Branching on symmetry in a 2-RDM bound: 7 electrons in 8 orbitals of the propargyl radical with its C2–C3 bond stretched to 2.65 Å

The propargyl radical (C₃H₃, SMILES C#C[CH2], with its heavy atoms numbered from the left), with its C2–C3 bond stretched from 1.35 to 2.65 Å. It lies in the yz plane. Bond lengths in Å: C1–C2 1.22. We keep 7 electrons in 8 localized ROHF/cc-pVDZ orbitals of the doublet, and freeze the other 14. Filled in the mean field: 1 = σ(C2–C3), 2 = πx(C1–C2), 3 = πy(C1–C2). Half filled: 4 = px(C3). Empty: 5 = σ*(C2–C3), 6 = πy*(C1–C2), 7 = πx*(C1–C2), 8 = outer σ(C2–C3). Outer orbitals lie beyond the valence shells.

H = Σ h_pq E_pq + ½ Σ (pq|rs)(E_pq E_rs − δ_qr E_ps), where E_pq = a_p†a_q + b_p†b_q, and a and b annihilate up and down electrons. Our bounds are for this finite model, defined by these rounded integrals, with h_pq = h_qp, (pq|rs) = (qp|rs) = (rs|pq) and all others zero. Repulsion integrals under 8 were replaced by their mean field. All energies are in millihartree.
h11 = −2467, h22 = −2472, h33 = −2472, h44 = −1709, h55 = −2110, h66 = −2201, h77 = −2202, h88 = −1538, h15 = −324, h18 = 272, h24 = 20, h27 = 200, h36 = 200, h58 = 199
(11|11) = 473, (11|22) = 317, (11|33) = 317, (11|44) = 312, (11|55) = 433, (11|66) = 352, (11|77) = 352, (11|88) = 441, (22|22) = 475, (22|33) = 436, (22|44) = 158, (22|55) = 259, (22|66) = 445, (22|77) = 480, (22|88) = 319, (33|33) = 475, (33|44) = 157, (33|55) = 259, (33|66) = 480, (33|77) = 445, (33|88) = 319, (44|44) = 577, (44|55) = 449, (44|66) = 164, (44|77) = 166, (44|88) = 294, (55|55) = 513, (55|66) = 284, (55|77) = 285, (55|88) = 408, (66|66) = 515, (66|77) = 474, (66|88) = 351, (77|77) = 514, (77|88) = 351, (88|88) = 432
(12|12) = 18, (13|13) = 18, (14|14) = 11, (15|15) = 150, (16|16) = 33, (17|17) = 33, (18|18) = 69, (23|23) = 20, (25|25) = 8, (26|26) = 13, (27|27) = 134, (28|28) = 9, (35|35) = 8, (36|36) = 134, (37|37) = 13, (38|38) = 9, (45|45) = 25, (56|56) = 16, (57|57) = 16, (58|58) = 93, (67|67) = 20, (68|68) = 13, (78|78) = 14
(11|15) = 68, (11|18) = −68, (11|27) = −97, (11|36) = −97, (11|58) = −51, (22|15) = 100, (22|18) = −43, (22|24) = −12, (22|58) = −60, (33|15) = 100, (33|18) = −43, (33|24) = −10, (33|58) = −61, (44|15) = −129, (44|18) = −34, (44|24) = 12, (44|27) = −28, (44|36) = −28, (44|47) = 15, (44|58) = 95, (55|15) = −46, (55|18) = −78, (55|27) = −70, (55|36) = −71, (55|47) = 8, (55|58) = 34, (66|15) = 118, (66|18) = −60, (66|24) = −10, (66|58) = −77, (77|15) = 118, (77|18) = −60, (77|24) = −11, (77|58) = −77, (88|15) = 70, (88|18) = −72, (88|27) = −93, (88|36) = −93, (88|58) = −53
(12|17) = −23, (12|25) = 11, (12|57) = −16, (13|16) = −23, (13|35) = 11, (13|56) = −16, (14|45) = −16, (15|18) = −36, (15|27) = −44, (15|36) = −44, (15|58) = −108, (16|35) = −14, (16|56) = 23, (16|68) = −10, (17|25) = −14, (17|57) = 23, (17|78) = −10, (18|27) = 33, (18|36) = 33, (18|58) = 31, (23|67) = 17, (25|57) = −10, (26|37) = 13, (27|36) = 107, (27|58) = 36, (28|78) = −10, (35|56) = −10, (36|58) = 36, (38|68) = −10, (45|48) = 9, (56|68) = −9, (57|78) = −9

We want a narrow window on the energy E of the lowest doublet. Does symmetry help more than further positivity conditions? The variational 2-RDM (two-electron reduced density matrix) lower bound, or bootstrap, is a semidefinite program. Its unknowns are the one- and two-body moments (expectation values), and it minimizes ⟨H⟩ under conditions that the true state meets. The moments that it finds, the minimizer, need not be those of any state. They can be taken real, and averaged over spin rotations and the changes of orbitals' signs that leave H unchanged. For an open shell, averaging over rotations makes the program smaller but the bound weaker. We start with the sum rules ⟨N⟩ = 7, ⟨E_pq N⟩ = 7⟨E_pq⟩ and ⟨S²⟩ = ¾, and with ⟨O†O⟩ ≥ 0 for every O that removes two electrons (the P condition), adds two (Q) or moves one (G). Our plan from the start is to branch on a symmetry. In the first step we compare that with some cheap conditions, and then we set a target for the gap. At each later step we try further conditions, going on to larger ones, up to a limit, if none gains much. We shortlist them by their results, and from that list keep the cheapest that meets the target, or else the cheapest that gains at least nine tenths as much as the best.

For orbital 1, say, α1 = a1†a1, β1 = b1†b1, α1′ = 1 − α1, n1 = E11, m1 = 2 − n1, q1 = n1 − 1, S1 is its spin, and s1 and d1 project on single and double occupation. A configuration lists the number of electrons in each orbital. The upper bound comes from a trial state, here the lowest doublet eigenvector, at −9827.114. Its main configurations, with their weights rounded down, are 22210000 81.9%, 02212000 6.4%, 12211000 3.3%, 21110110 1.8%, 20210020 1.5%, 22010200 1.5%. Numbers are computed in floating point unless they are called proved. Proved bounds are rounded outwards. Unproved energies and gains can be off by 1 in their last digit, as we round them so that they add up. Working uses the printed numbers, an expectation value given without working uses the unrounded moments, and a 0 may be a small number rounded.

Step 1. P, Q and G give −9849.827, which leaves a gap of 22.713. We show a few of the moments, rounded, in units of 10⁻³. We mostly pick ones that differ a lot from the trial state's, or that a test below depends on.
moment | meaning | trial state | minimizer
m1 | holes in σ(C2–C3) | 202 | 209
n5 | electrons in σ*(C2–C3) | 195 | 276
m1n5 | holes in σ(C2–C3) times electrons in σ*(C2–C3) | 337 | 396
S2·S4 | spin correlation of πx(C1–C2) and px(C3) | −1 | −44
S3·S4 | spin correlation of πy(C1–C2) and px(C3) | −1 | 23
E51 | an electron from σ(C2–C3) to σ*(C2–C3) | −99 | −58
E72E63 | electrons from πx(C1–C2) to πx*(C1–C2) and from πy(C1–C2) to πy*(C1–C2) | −270 | −315
Against the trial state, the minimizer changes the terms of H that move no electrons by +23.28. Among the others, it saves most on moving two electrons from πx(C1–C2) and πy(C1–C2) to πy*(C1–C2) and πx*(C1–C2) (−9.87), then an electron from σ(C2–C3) to σ*(C2–C3) (−6.91), then an electron from σ(C2–C3) to outer σ(C2–C3) (−5.53).

To find the numbered tests, we scan thousands of simple inequalities at the minimizer, and pick a few that it breaks, favouring short ones with a large estimated gain. For contrast, we sometimes add one that it meets.

(1) X = α5 + β5 − α1′ takes integer values, so X(X − 1) ≥ 0.
⟨½X(X − 1)⟩ = ⟨α1′ − α1′α5 − α1′β5 + α5β5⟩ = 104 − 101 − 97 + 75 = −19, which is impossible. The trial state gives 2.4.

Erdahl's T1 condition is ⟨O†O + OO†⟩ ≥ 0 for any sum O of products of three annihilators. The three-body terms cancel. T2 is like T1, but for products of a creator followed by two annihilators. Braces limit O to some orbitals. Three sets in braces give the orbitals for each of O's three factors. Doublet or quartet limits O to that spin. We can ask that a few orbitals have a positive reduced density matrix, with only the electron numbers and spins that the other orbitals can complete. Its higher moments are new unknowns, shared with any other condition on those orbitals.
A condition's cost is its number of Lagrange multipliers: one for an equation or inequality, and r(r + 1)/2 for each spin block with r rows, which makes 6304 for P, Q and G. Its least eigenvalue is that of its matrix at the current minimizer, in the moments' units, with a row for each distinct product of operators. Its gain is the rise in the bound when we add it and solve again. A density matrix has a row for each allowed state. Higher moments are chosen to make the least eigenvalue as large as possible, even where kept conditions share them.
To search for good orbitals for a type of condition, we estimate the gains of many choices, solve with up to three of the most promising, and list the best. Other candidates may just take the orbitals of a numbered test. In all we solve with 9 conditions, and list 6.
condition | cost | least eigenvalue | gain
density matrix of {1,5} | 15 | −4.7 | 1.207
(1) for every choice of orbitals | 56 | – | 1.741
T2 on {5,6,7}†{2,3}{6,7} | 378 | −11 | 3.118
density matrices of {1,4,5}, {2,6,7}, {3,6,7} and {5,6,7} | 420 | −1.7 | 6.059
quartet T2 on {1,2,4,5,7} | 1275 | −25 | 3.084
T1 on {5,7,8}{1,2,4,5}{1,2,4,7} | 1730 | −26 | 5.455

Now consider symmetry. Every term of H changes the number of electrons in {3,6}, {2,4,7} or {1,5,8} by an even amount, so an eigenstate can be taken to have a definite parity there, which is that of the number of singly occupied orbitals.
{3,6} is even in the trial state, which requires −s3 + s6 = 0. The minimizer has ⟨−s3 + s6⟩ = −58 + 22 = −36, which shows that it mixes in the other parity.
{2,4,7} is odd in the trial state, which requires four inequalities. The minimizer does worst on 1 − s2 − s4 + s7 ≥ 0, with ⟨1 − s2 − s4 + s7⟩ = 1000 − 57 − 974 + 23 = −8, which shows that it mixes in the other parity.
{1,5,8} is even in the trial state, which requires four inequalities. The minimizer does worst on s1 − s5 + s8 ≥ 0, with ⟨s1 − s5 + s8⟩ = 28 − 125 + 5 = −92, which shows that it mixes in the other parity.

We can add the density matrix of such a set with both parities, or branch: solve once with only its even states and once with only its odd ones, and take the lower of the two bounds.
orbitals | both parities | even | odd | gain
{3,6} | −9849.535 | −9848.704 | −9704.865 | 1.123
{2,4,7} | −9849.099 | −9781.130 | −9848.075 | 1.752
{1,5,8} | −9847.298 | −9846.220 | −9781.526 | 3.607
As planned, we branch. Going by the table, we pick {1,5,8}, which gains less than the best of the conditions above, even though we put a low cap on their cost. The density matrix with both parities already gives 2.529 of that gain. Adding all of T1 instead would gain 14.354 at a cost of 15792. The odd branch is already above the trial state, so only the even one needs more work, and its gap is 19.106. We set a target of 2. From now on, a density matrix keeps only the states that can occur in that branch.

Step 2.
moment | meaning | trial state | minimizer
q4n5 | excess electrons in px(C3) times electrons in σ*(C2–C3) | 0 | −55
S2·S4 | spin correlation of πx(C1–C2) and px(C3) | −1 | −23
S3·S4 | spin correlation of πy(C1–C2) and px(C3) | −1 | 18
E54² | a pair from px(C3) to σ*(C2–C3) | 0 | −25
E72E63 | electrons from πx(C1–C2) to πx*(C1–C2) and from πy(C1–C2) to πy*(C1–C2) | −270 | −319

The negative eigenvalues of the whole T1 matrix, over spin orbitals, add up to −723 in those units, with most weight on products of the orbitals 145 (8%), 136 (7%), 127 (7%) and 445 (6%). Those of T2 add up to −2978, led by 1†15 (4%), 5†15 (3%), 5†27 (3%) and 1†14 (3%).

(2) An orbital that is empty or doubly occupied acts as a spin ½ (Anderson's pseudospin), which adding a pair flips. W = ¼[(n4 − 1)(n5 − 1) + (E45² + E54²)] is a product of the pseudospins of px(C3) and σ*(C2–C3). It is ¼ or −¾ if neither is singly occupied, and otherwise 0. So W ≥ −¾(1 − s4).
⟨¾(1 − s4) + W⟩ = ⟨¾ − ¼ q4 − ¾ s4 + ¼ q4n5 + ½ E54²⟩ = 750 − ¼(10) − ¾(976) + ¼(−55) + ½(−25) = −10.75, which is impossible. The trial state gives 0.1.

(3) X = α4 + β4 + α5 − 1 takes integer values, so X(X − 1) ≥ 0.
⟨½X(X − 1)⟩ = ⟨1 − α4 − β4 − α5 + α4β4 + α4α5 + β4α5⟩ = 1000 − 505 − 505 − 111 + 17 + 43 + 40 = −21, which is impossible. The trial state gives 0.

A triangle inequality says that the probabilities of an occupation pattern on three spin orbitals and of its opposite have a nonnegative sum.
We solve with 15 conditions, and list 11.
condition | cost | least eigenvalue | gain
(3) alone | 1 | – | 1.126
(2) alone | 1 | – | 0.153
density matrix of {4,5} | 15 | −5.2 | 1.147
(2) for every choice of orbitals | 56 | – | 0.153
quartet T2 on {2,3,6,7} | 300 | −4.7 | 0.685
density matrices of {1,4,5}, {2,6,7}, {3,6,7} and {5,6,7} | 420 | −2.7 | 3.999
T2 on {1,4,5} | 423 | −34 | 2.251
T1 on {4,5,7}{1,2,4,5}{1,2,4,7} | 796 | −32 | 5.927
T1 on {1,2,4,5,7} | 875 | −32 | 6.164
all triangle inequalities | 1120 | −21 | 1.424
quartet T1 | 1596 | −11 | 1.564
We keep T1 on {4,5,7}{1,2,4,5}{1,2,4,7}, and the gap falls to 13.179.

Step 3.
moment | meaning | trial state | minimizer
d6 | πy*(C1–C2) doubly occupied | 20 | 31
S3·S4 | spin correlation of πy(C1–C2) and px(C3) | −1 | 15
S4·S6 | spin correlation of px(C3) and πy*(C1–C2) | −2 | 17
S6·S7 | spin correlation of πy*(C1–C2) and πx*(C1–C2) | −8 | −14
E72E63 | electrons from πx(C1–C2) to πx*(C1–C2) and from πy(C1–C2) to πy*(C1–C2) | −270 | −314

The negative eigenvalues of T1 add up to −346, led by 346 (11%), 136 (9%), 356 (6%) and 156 (6%). Those of T2 add up to −1689, led by 1†15 (3%), 6†36 (3%), 5†15 (3%) and 4†36 (2%).

(4) The spin of px(C3) can couple to πy*(C1–C2) only while that holds one electron, and S4·S6 is −¾ in a singlet and ¼ in a triplet. So S4·S6 ≤ ¼ s6.
⟨¼ s6 − S4·S6⟩ = ¼(23) − 17 = −11.25, which is impossible. The trial state gives 9.1.

(5) The spin of πy*(C1–C2) can't pair fully with πy(C1–C2) and πx*(C1–C2) at once. They have spin j ≤ 1, and its product with a spin ½ is at least −(j + 1)/2. So S6·(S3 + S7) ≥ −s6.
⟨s6 + S3·S6 + S6·S7⟩ = 23 + (−15) + (−14) = −6, which is impossible. The trial state gives 10.

We solve with 15 conditions, and list 10.
condition | cost | least eigenvalue | gain
density matrix of {4,6} | 15 | −5.8 | 0.094
(4) for every choice of orbitals | 56 | – | 0.352
density matrix of {3,6,7} | 105 | −0.25 | 0.191
(5) for every choice of orbitals | 168 | – | 0.102
T1 on {1,2,4,5,7} | 875 | −2.4 | 0.237
T1 on {1,3,4,5,6} | 875 | −19 | 3.396
density matrix of {1,3,5,6} | 937 | −0.38 | 3.053
quartet T2 on {1,3,5,6,7} | 1275 | −9.5 | 1.512
T1 on {1,3,5}{1,5,6}{2,3,4,5,6} | 1312 | −20 | 3.428
doublet T2 on {1,2,3,4,5,6,7}†{3,6}{1,3,6} | 1596 | −20 | 2.864
The last addition has cut the gain of T1 on {1,2,4,5,7} from 6.164 to 0.237. We keep T1 on {1,3,4,5,6}, and the gap falls to 9.783.

Step 4. The unit is now 10⁻⁴.
moment | meaning | trial state | minimizer
s4 | px(C3) singly occupied | 9999 | 9919
m1m2 | holes in σ(C2–C3) times holes in πx(C1–C2) | 230 | 538
m3n6 | holes in πy(C1–C2) times electrons in πy*(C1–C2) | 1074 | 1205
E23E76 | electrons from πy(C1–C2) to πx(C1–C2) and from πy*(C1–C2) to πx*(C1–C2) | −73 | −303
E72E63 | electrons from πx(C1–C2) to πx*(C1–C2) and from πy(C1–C2) to πy*(C1–C2) | −2704 | −3047
Against the trial state, the minimizer changes the terms of H that move no electrons by +14.52. Among the others, it saves most on moving two electrons from πx(C1–C2) and πy(C1–C2) to πy*(C1–C2) and πx*(C1–C2) (−7.69).

The negative eigenvalues of T1 add up to −1733, led by 236 (6%), 145 (6%), 237 (6%) and 336 (4%). Those of T2 add up to −8345, led by 1†15 (3%), 6†36 (3%), 7†27 (3%) and 5†15 (3%).

(6) This tests the amplitude for moving a pair from σ(C2–C3) to σ*(C2–C3) with the T1 operators u = a3b3a6, v = b2a3a7, w = a1b1a6 and x = a5b5a6, writing (u,v) for ⟨u†v + vu†⟩.
(u,u) = ⟨α3β3α6 + α3′β3′α6′⟩ = ⟨α6 + α3′β3′ − α3′α6 − β3′α6⟩ = 405 + 227 − 350 − 252 = 30
(v,v) = ⟨β2α3α7 + β2′α3′α7′⟩ = ⟨α7 + β2′α3′ − β2′α7 − α3′α7⟩ = 410 + 121 − 258 − 78 = 195
(w,w) = ⟨α1β1α6 + α1′β1′α6′⟩ = ⟨α6 + α1′β1′ − α1′α6 − β1′α6⟩ = 405 + 779 − 116 − 125 = 943
(x,x) = ⟨α5β5α6 + α5′β5′α6′⟩ = ⟨1 − α5 − β5 − α6 + α5β5 + α5α6 + β5α6⟩ = 10000 − 1013 − 1013 − 405 + 741 + 76 + 109 = 8495
(u,v) = ⟨−a7†b2†b3a6⟩ = 106
(u,w) = ⟨a3†b3†b1a1⟩ = 62
(u,x) = ⟨a5†b5†b3a3⟩ = 53
(v,w) = 0
(v,x) = 0
(w,x) = ⟨a5†b5†b1a1⟩ = −2470
For O = 14u − 6v − 4w − x, (O,O) = 196(30) + 36(195) + 16(943) + 8495 − 168(106) − 112(62) − 28(53) + 48(0) + 12(0) + 8(−2470) = −9513, which is impossible. The trial state gives 4658. Mixing in 9513/14171 ≈ 67% of the trial state would repair it, so alone it can close at most that much of the gap.

T2′ extends T2 by letting each of its two squares add its own single annihilators, on any of the same orbitals, to O.
We solve with 24 conditions, and list 12. From a long list like this one we also drop some at random, but never the best of all.
condition | cost | least eigenvalue | gain
(6) alone | 1 | – | 0.233
T2 on {3,6,7} | 423 | −26 | 0.060
doublet T2 on {2,3,6,7}†{2,3}{6,7} | 528 | −32 | 0.167
density matrix of {2,3,6,7} | 944 | −1.1 | 1.239
all triangle inequalities | 1120 | 5.3 | 0.000
density matrices of {1,2,5,7} and {2,3,6,7} | 1881 | −1.1 | 1.535
quartet T2 on {1,5,6,7,8}†{1,3,5,6,7}{2,3,5,6,7} | 2850 | −39 | 0.738
T1 on {1,2,3}{1,5,6,7}{2,3,5,6,7,8} | 3951 | −64 | 1.887
quartet T2 on {1,2,3,5,6,7} | 4095 | −48 | 0.932
T1 on {1,2,3,5,6,7,8} | 6958 | −81 | 2.755
quartet T2 on {1,2,3,4,5,6,7} | 10878 | −62 | 1.664
T2′ on {1,2,3,5,6,7}†{1,6,7}{1,2,3,6,7} | 11076 | −77 | 1.881
We keep T1 on {1,2,3,5,6,7,8}, and the gap falls to 7.028.

Step 5.
moment | meaning | trial state | minimizer
s4 | px(C3) singly occupied | 9999 | 9896
S3·S4 | spin correlation of πy(C1–C2) and px(C3) | −7 | 32
S4·S6 | spin correlation of px(C3) and πy*(C1–C2) | −16 | 29
E51 | an electron from σ(C2–C3) to σ*(C2–C3) | −985 | −936
E72E63 | electrons from πx(C1–C2) to πx*(C1–C2) and from πy(C1–C2) to πy*(C1–C2) | −2704 | −2955

The negative eigenvalues of T1 add up to −364, led by 236 (13%), 346 (10%), 247 (9%) and 145 (8%). Those of T2 add up to −3415, led by 1†15 (6%), 5†15 (5%), 6†36 (3%) and 1†14 (3%).

We solve with 11 conditions, and list 9.
condition | cost | least eigenvalue | gain
density matrix of {4,5,7,8} | 937 | −0.53 | 0.119
quartet T1 | 1596 | −6.8 | 0.003
T1 on {1,2,4}{2,3,4,5}{1,4,5,6,7} | 3181 | −38 | 0.268
T1 on {1,2,3}{1,5,6,7}{2,3,5,6,7,8} | 3951 | 0.03 | 0.000
T2 on {1,2,4,5,7} | 9150 | −29 | 0.292
all of T1 | 15792 | −55 | 0.713
quartet T2 | 25200 | −47 | 0.965
T2 on {1,2,3,5,6,7} | 27531 | −28 | 0.638
T2′ on {1,2,3,4,5,6,7}†{1,2,3,5,6}{1,2,3,4,5,6,7} | 64155 | −162 | 3.545
We keep T2′ on {1,2,3,4,5,6,7}†{1,2,3,5,6}{1,2,3,4,5,6,7}, and the gap falls to 3.483.

Step 6.
moment | meaning | trial state | minimizer
d8 | outer σ(C2–C3) doubly occupied | 3 | 9
S3·S4 | spin correlation of πy(C1–C2) and px(C3) | −7 | 43
S4·S8 | spin correlation of px(C3) and outer σ(C2–C3) | −12 | −50
E71E82 | electrons from σ(C2–C3) to πx*(C1–C2) and from πx(C1–C2) to outer σ(C2–C3) | 194 | 379
E72E63 | electrons from πx(C1–C2) to πx*(C1–C2) and from πy(C1–C2) to πy*(C1–C2) | −2704 | −2795

The negative eigenvalues of T1 add up to −54, led by 145 (22%), 445 (14%), 115 (6%) and 346 (6%). Those of T2 add up to −437, led by 8†48 (13%), 5†45 (6%), 8†78 (5%) and 8†68 (5%).

(7) Let T = S2 + S8, the spin of πx(C1–C2) and outer σ(C2–C3), and R = S − T. They must couple to spin ½, so T·S = ½(S² + T² − R²) is 0 if T² = 0, and otherwise has these ranges: T² = ¾, −¼ to ¾; T² = 2, −½ to 1. So T² + 3 T·S ≥ 0.
⟨T²⟩ = ⟨¾ s2 + ¾ s8 + 2 S2·S8⟩ = ¾(339) + ¾(64) + 2(−5) ≈ 292
⟨T·R⟩ = ⟨S1·S2 + S2·S3 + S2·S4 + S2·S5 + S2·S6 + S2·S7 + S1·S8 + S3·S8 + S4·S8 + S5·S8 + S6·S8 + S7·S8⟩ = −71 + (−86) + (−38) + (−5) + 51 + (−129) + (−26) + (−4) + (−50) + (−16) + 1 + 1 = −372
With T·S = T² + T·R, ⟨T² + 3 T·S⟩ = ⟨4 T² + 3 T·R⟩ = 4(292) + 3(−372) = 52, so it holds. The trial state gives 233.

(8) While outer σ(C2–C3) holds one electron, the other orbitals have spin 0 or 1, to make ½ in all. Then S8·S = ½(S² + S8² − (S − S8)²) is ¾ or −¼. So S8·S ≥ −¼ s8.
⟨S8·S⟩ = ⟨¾ s8 + S1·S8 + S2·S8 + S3·S8 + S4·S8 + S5·S8 + S6·S8 + S7·S8⟩ = ¾(64) + (−26) + (−5) + (−4) + (−50) + (−16) + 1 + 1 = −51
⟨¼ s8 + S8·S⟩ = ¼(64) + (−51) = −35, which is impossible. The trial state gives 5.2.

condition | cost | least eigenvalue | gain
(8) alone | 1 | – | 0.110
(8) for every choice of orbitals | 8 | – | 0.110
quartet T1 | 1596 | 0.73 | 0.000
quartet T2 | 25200 | −13 | 0.180
T2 on {1,2,4,5,7,8} | 27531 | −11 | 0.170
doublet T2 on {1,3,4,5,6,7,8}†{1,3,4,5,6,7}{1,3,4,5,6,7,8} | 56616 | −16 | 0.114
We keep quartet T2, and the gap falls to 3.303.

We stop here, at our limit of six steps.

The bound falls short of the target. Without branching, the same additions and the density matrix of {1,5,8} with both parities would leave 3.430. For comparison, the even branch would leave 6.315 with all of T1 at a cost of 15792, or 1.292 with all of T2′ at a cost of 164856.

For the member of the multiplet with Sz = S, which S₊ annihilates, instead of the average over rotations, P, Q and G alone would cost 18200 and leave an energy gap of 16.099.

For the conditions that we kept, the Lagrange multipliers write H as a constant plus terms with nonnegative expectation values (a sum-of-squares certificate, too long to print). Rounding them and the trial state, checking in exact arithmetic and rounding the result outwards proves that the odd branch is at least −9781.527, and that −9830.418 ≤ E ≤ −9827.114.
Evaluating the certificate in the trial state shows where the remaining gap is, rounded so as to add up: 0.241 in P, 0.083 in Q, 1.262 in G, 0.080 in the density matrix of {1,5,8}, 0.081 in T1 on {4,5,7}{1,2,4,5}{1,2,4,7}, 0.254 in T1 on {1,2,3,5,6,7,8}, 1.094 in T2′ on {1,2,3,4,5,6,7}†{1,2,3,5,6}{1,2,3,4,5,6,7} and 0.208 in quartet T2. The other condition has under 0.001.